Is the CCSD density matrix that of any state? Fluorine azide (FNNN) with N2–N3 at 1.9 Å, (8e, 8o)

The model geometry is planar Cs, with these bond lengths in Å: N1–F 1.35; N1–N2 1.24; N2–N3 1.13. Angles: N1–N2–N3 180°, F–N1–N2 113°. From there N2–N3 is set to 1.9 Å, the pieces moving rigidly. H is the Coulomb Hamiltonian of 8 electrons in the 8 natural orbitals of a ¹A′ CASSCF/cc-pVDZ solution, with 11 inner orbitals (9 a′, 2 a″) kept full. This finite model is defined by its integrals in double precision, and its lower bounds say nothing about the continuum.

Orbitals (Cs labels; main atomic weights):
1 (a′): σ(N1–F); F 2p 56%, N1 2p 36%
2 (a′): σ(N2–N3); N2 2p 38%, N2 2s 34%
3 (a″): N3 2pπ
4 (a′): in-plane π(N2–N3); N2 2p 49%, N3 2p 44%
5 (a′): in-plane π*(N2–N3); N3 2p 56%, N2 2p 38%
6 (a′): σ*(N2–N3); N3 2p 81%, N2 2s 9%
7 (a″): π*(N–N); N2 2p 44%, N1 2p 38%
8 (a′): σ*(N1–F); N1 2p 48%, F 2p 29%

The determinant Φ with occupations |22220000⟩ lies at −262.3040 hartree. E is H's lowest singlet eigenvalue, in millihartree (mEh) from there, and −E will be called the correlation energy. Which positivity conditions do the CCSD moments break, and does that take the CCSD energy below E?

Energy bounds are rounded outwards (lower ones down, upper ones up), and the Hartree–Fock, MP2, CCSD and CCSD(T) energies towards E. The bounds' gaps, and the percentages that follow, come from the printed numbers.

⟨H⟩ is linear in the one- and two-electron density matrices (the moments), so its minimum under conditions that every state obeys is a lower bound, here certified in interval arithmetic. The minimizing moments are called the optimum. With annihilators a, occupations n = a†a and their total N, ⟨B†B⟩ ≥ 0 for any linear combination B of monomials aa (D), a†a† (Q) or a†a (G). For aaa (T1) or a†aa (T2), the three-electron terms cancel in ⟨B†B + BB†⟩ ≥ 0. The moments are spin-invariant, and obey the sum rules ⟨X(N − 8)⟩ = ⟨XS_z⟩ = 0 for X = 1 or a†a.

Full CI (924 ¹A′ functions) gives a state Ψ with the leading weights |22220000⟩ 0.712, |22202000⟩ 0.178, |21211100⟩ 0.017, |22111010⟩ 0.014, |21120110⟩ 0.013, |02220002⟩ 0.011. Ψ proves E ≤ −233.98 and is numerically exact, so a lower bound's gap to that is its own slack. MP2, CCSD (iterated from the CISD amplitudes) and CCSD(T) are floating-point values for the same H, on the restricted Hartree–Fock solution that Φ relaxes to. Its HOMO–LUMO gap is 0.35 hartree. In mEh from Φ, it lies at −29.70, MP2 at −164.01, CCSD at −219.04 and CCSD(T) at −244.89.

The CCSD moments are symmetrized matrix elements between its left (Λ) and right states. They obey the sum rules and give its energy, but since the two states differ, squares need not be positive. Like the optima, they are uncertified. In this selection, n with no arrow counts both spins, and S is an orbital's spin.
rounded mean of | Ψ | CCSD | DQG+T1+T2 | DQG
n₁ | 1.959 | 1.960 | 1.959 | 1.955
n₂ | 1.931 | 1.957 | 1.927 | 1.912
n₃ | 1.923 | 1.943 | 1.909 | 1.863
n₄ | 1.557 | 1.582 | 1.559 | 1.558
n₅ | 0.447 | 0.420 | 0.447 | 0.468
n₆ | 0.083 | 0.053 | 0.089 | 0.101
n₇ | 0.059 | 0.045 | 0.068 | 0.098
n₈ | 0.041 | 0.040 | 0.041 | 0.045
a†₅↑a†₅↓a₄↓a₄↑ | −0.382 | −0.382 | −0.379 | −0.375
a†₈↑a†₈↓a₁↓a₁↑ | −0.122 | −0.122 | −0.122 | −0.130
a†₆↑a†₆↓a₃↓a₃↑ | −0.090 | −0.082 | −0.093 | −0.109
S₂·S₆ | −0.024 | −0.013 | −0.024 | −0.026
S₃·S₇ | −0.021 | −0.020 | −0.025 | −0.036

An eigenvalue is the least value of a condition's mean square over B with coefficients of norm 1. For the CCSD moments:
condition | eigenvalue | its operator B
D | −0.0044 | 0.70 a₅↓a₅↑ + 0.38 a₄↓a₄↑ + 0.33 a₅↓a₄↑ − 0.33 a₅↑a₄↓ − 0.25 a₇↓a₇↑ + …
Q | −0.0047 | 0.71 a†₄↑a†₄↓ + 0.39 a†₅↑a†₅↓ − 0.34 a†₄↑a†₅↓ + 0.34 a†₄↓a†₅↑ − 0.30 a†₃↑a†₃↓ + …
G | −0.011 | 0.41 a†₃↑a₇↑ + 0.41 a†₃↓a₇↓ + 0.41 a†₂↑a₆↑ + 0.41 a†₂↓a₆↓ − 0.35 a†₄↑a₅↑ + …
T1 | −0.0052 | 0.55 a₅↓a₅↑a₂↑ − 0.49 a₆↑a₅↓a₄↑ + 0.47 a₆↑a₅↑a₄↓ + 0.25 a₄↓a₄↑a₂↑ + 0.18 a₆↑a₄↓a₄↑ + …
T2 | −0.013 | 0.47 a†₄↓a₅↓a₅↑ − 0.46 n₅↓a₄↑ − 0.45 n₅↑a₄↑ + 0.29 n₄↓a₄↑ − 0.15 n₆↑a₄↑ + …

CCSD violates D, for example on orbitals 5 [in-plane π*(N2–N3)] and 6 [σ*(N2–N3)]. For B = a₆↑a₅↑, B†B = n₅↑n₆↑ has the mean 0.0125 in Ψ, but −0.0006 in CCSD.

CCSD violates Q, for example on orbitals 4 [in-plane π(N2–N3)] and 5 [in-plane π*(N2–N3)]. Take B₁ = a†₅↑a†₅↓, B₂ = a†₄↑a†₄↓ and B₃ = a†₄↑a†₅↓.
rounded mean of | Ψ | CCSD
B₁†B₁ = (1−n₅↑)(1−n₅↓) = 1 − n₅↑ − n₅↓ + n₅↑n₅↓ | 0.7555 | 0.7718
B₂†B₂ = (1−n₄↑)(1−n₄↓) = 1 − n₄↑ − n₄↓ + n₄↑n₄↓ | 0.2006 | 0.1910
B₃†B₃ = (1−n₄↑)(1−n₅↓) = 1 − n₄↑ − n₅↓ + n₄↑n₅↓ | 0.0146 | 0.0126
B₁†B₂ = a₅↓a₅↑a†₄↑a†₄↓ = a†₄↑a†₄↓a₅↓a₅↑ | −0.3824 | −0.3819
B₁†B₃ = −(1 − n₅↓)a†₄↑a₅↑ | 0.0104 | 0.0559
B₂†B₃ = −(1 − n₄↑)a†₅↓a₄↓ | −0.0095 | −0.0207
For B = B₁ + 2B₂ − B₃, the last column gives ⟨B†B⟩ = 0.7718 + 4×0.1910 + 0.0126 − 4×0.3819 − 2×0.0559 + 4×0.0207 = −0.0082, against 0.0601 in Ψ.

CCSD violates G, for example on orbitals 3 [N3 2pπ], 4 [in-plane π(N2–N3)], 5 [in-plane π*(N2–N3)] and 7 [π*(N–N)]. Take B₁ = a†₅↑a₃↓, B₂ = a†₄↑a₃↓ and B₃ = a†₄↑a₇↓.
rounded mean of | Ψ | CCSD
B₁†B₁ = n₃↓(1−n₅↑) = n₃↓ − n₃↓n₅↑ | 0.7558 | 0.7670
B₂†B₂ = n₃↓(1−n₄↑) = n₃↓ − n₃↓n₄↑ | 0.2031 | 0.2024
B₃†B₃ = (1−n₄↑)n₇↓ = n₇↓ − n₄↑n₇↓ | 0.0137 | 0.0047
B₁†B₂ = −n₃↓a†₄↑a₅↑ | −0.0020 | 0.0325
B₁†B₃ = a†₃↓a₅↑a†₄↑a₇↓ = a†₃↓a†₄↑a₇↓a₅↑ | 0.0674 | 0.0592
B₂†B₃ = (1 − n₄↑)a†₃↓a₇↓ | −0.0024 | −0.0126
For B = B₁ − B₂ − 11B₃, the last column gives ⟨B†B⟩ = 0.7670 + 0.2024 + 121×0.0047 − 2×0.0325 − 22×0.0592 − 22×0.0126 = −0.1065, against 1.0850 in Ψ.

CCSD violates T1, for example on orbitals 2 [σ(N2–N3)], 3 [N3 2pπ], 4 [in-plane π(N2–N3)], 6 [σ*(N2–N3)] and 7 [π*(N–N)]. Take B₁ = a₄↑a₃↑a₂↑, B₂ = a₆↑a₄↑a₃↑ and B₃ = a₇↑a₄↑a₂↑ (braces are anticommutators).
rounded mean of | Ψ | CCSD
{B₁†, B₁} = n₂↑n₃↑n₄↑ + (1−n₂↑)(1−n₃↑)(1−n₄↑) = 1 − n₂↑ − n₃↑ − n₄↑ + n₂↑n₃↑ + n₂↑n₄↑ + n₃↑n₄↑ | 0.73281 | 0.74438
{B₂†, B₂} = n₃↑n₄↑n₆↑ + (1−n₃↑)(1−n₄↑)(1−n₆↑) | 0.02082 | 0.01430
{B₃†, B₃} = n₂↑n₄↑n₇↑ + (1−n₂↑)(1−n₄↑)(1−n₇↑) | 0.01964 | 0.01364
{B₁†, B₂} = [n₃↑n₄↑ − (1−n₃↑)(1−n₄↑)]a†₂↑a₆↑ = −(1 − n₃↑ − n₄↑)a†₂↑a₆↑ | −0.01212 | 0.00645
{B₁†, B₃} = −[n₂↑n₄↑ − (1−n₂↑)(1−n₄↑)]a†₃↑a₇↑ = (1 − n₂↑ − n₄↑)a†₃↑a₇↑ | −0.00366 | −0.02738
{B₂†, B₃} = [n₄↑ + (1−n₄↑)]a†₃↑a†₆↑a₇↑a₂↑ = a†₃↑a†₆↑a₇↑a₂↑ | −0.01730 | −0.01395
For B = B₁ + 21B₂ + 22B₃, the last column gives ⟨B†B + BB†⟩ = 0.74438 + 441×0.01430 + 484×0.01364 + 42×0.00645 − 44×0.02738 − 924×0.01395 = −0.17118, against 2.76491 in Ψ.

The lower bounds L are:
conditions | L | gap over −E | seconds
DQ | −2132.58 | 811% | 0.3
DQG | −260.93 | 12% | 0.4
DQG+T1 | −246.45 | 5.3% | 0.9
DQG+T1+T2 | −236.48 | 1.1% | 7.1
Each comes with an identity ⟨H⟩ − L = a sum of squares, which holds for any moments that obey the sum rules. Split by condition, the certificates found give, in mEh:
certificate | moments | D | Q | G | T1 | T2 | rounding | ⟨H⟩ − L
DQ | Ψ | 961.48 | 937.11 | – | – | – | 0.01 | 1898.60
DQ | CCSD | 978.27 | 935.27 | – | – | – | 0.00 | 1913.54
DQG | Ψ | 2.59 | 4.13 | 20.22 | – | – | 0.01 | 26.95
DQG | CCSD | 2.81 | 5.86 | 33.22 | – | – | 0.00 | 41.89
DQG+T1 | Ψ | 0.65 | 1.13 | 5.28 | 5.41 | – | 0.00 | 12.47
DQG+T1 | CCSD | 0.41 | 1.81 | 18.67 | 6.52 | – | 0.00 | 27.41
DQG+T1+T2 | Ψ | 0.04 | 0.08 | 0.50 | 0.07 | 1.81 | 0.00 | 2.50
DQG+T1+T2 | CCSD | 0.07 | 0.54 | 5.27 | 0.12 | 11.44 | 0.00 | 17.44

CCSD is at least 14.94 mEh above E (about 6.4% of −E), although no state has its moments. Only DQG+T1+T2 shows that CCSD(T) is below E, and puts it at least 8.41 mEh below (about 3.6% of −E). MP2 is at least 69.97 mEh above E (about 30% of −E).